15 electrons with spin and two valleys in a two-dimensional parabolic dot

N = 15 electrons with spin and two valleys have H = Σ½(pᵢ² + rᵢ²) + ΣV(rᵢⱼ) on ℝ², in oscillator units, with V = 4/r for each of 105 pair distances r. E is the ground-state energy.

Bounds are rounded outwards (lower ones down, upper ones up), and the constants in the Onsager bound in the safe direction; a tiny safety margin can shift even round values. Gaps come from the printed numbers.

Filling shells gives 4 × 1 + 8 × 2 + 3 × 3 = 29 for V = 0, of which 28 is internal. Keeping fractions x of the internal kinetic energy and y of the trap leaves 28√(xy).

Tangent: convexity in r² gives 1/r ≥ 3/(2 × 4) − r²/(2 × 4³). Over 105 pairs that uses 15 × 4/4³ = 0.93750 of the trap, so E ≥ 1 + 28√0.06250 + 630/4, at least 165.50.

Pairs: give them 0.9 of the kinetic energy and 0.99 of the trap, as 1.8p²/15 + 0.99r²/30 + 4/r each. Its levels are certified to be at least 1.6360 if even and 1.6440 if odd, and the Young diagram [4³,3] allows the most even pairs, (105 + 0)/2 = 52.5. So E ≥ 1 + 28√(0.1 × 0.01) + 52.5 × 1.6360 + 52.5 × 1.6440 ≥ 174.08. Giving them everything, as Hall and Post do, yields 174.45, which is better.

Onsager: centre a countercharge 15 on the centre of mass, ρ = 0, with surface density ∝ √(5.3² − ρ²). In the plane its potential is at least 11.25π(1 − ρ²/56.18)/5.3, and its self-energy is 67.5π/5.3. Spreading each electron on a sphere of radius 5.3/√45 costs at most √45/5.3. As field energy is positive, ΣV + 0.949588 × ½Σρᵢ² ≥ 4 × (60.0162 − 18.9855) up to rounding, so E ≥ 1 + 28√0.050412 + 164.1228, at least 171.40.

From above, average the C(12, 3) determinants of least quanta at internal frequency Ω. By relative quanta q, with 1/r in units of √(πΩ/2):
q | pairs | ⟨1/r⟩ | product
0 | 3015/88 | 1 | 34.261
1 | 1005/22 | 1/2 | 22.841
2 | 180/11 | 1/2 | 8.182
3 | 90/11 | 3/8 | 3.068
4 | 45/88 | 3/8 | 0.192
The sum is 68.544, so the energy is 1 + 14(Ω + 1/Ω) + 343.629√Ω, and Ω = 0.18 gives E ≤ 227.09.

Relative to the shift 227.09 − 29, the gaps are 31% for the tangent, 27% for pairs and 28% for Onsager, so 174.45 ≤ E ≤ 227.09.

For other N:
N | free | tangent point | tangent bound | radius | Onsager | Ω | upper
7 | 10 | 3.15 | 43.90 | 4.2 | 39.40 | 0.22 | 60.62
14 | 26 | 3.9 | 146.91 | 5.2 | 150.55 | 0.18 | 201.72
16 | 32 | 4.1 | 184.89 | 5.45 | 193.37 | 0.18 | 253.60
30 | 80 | 5 | 538.79 | 6.65 | 610.63 | 0.16 | 739.20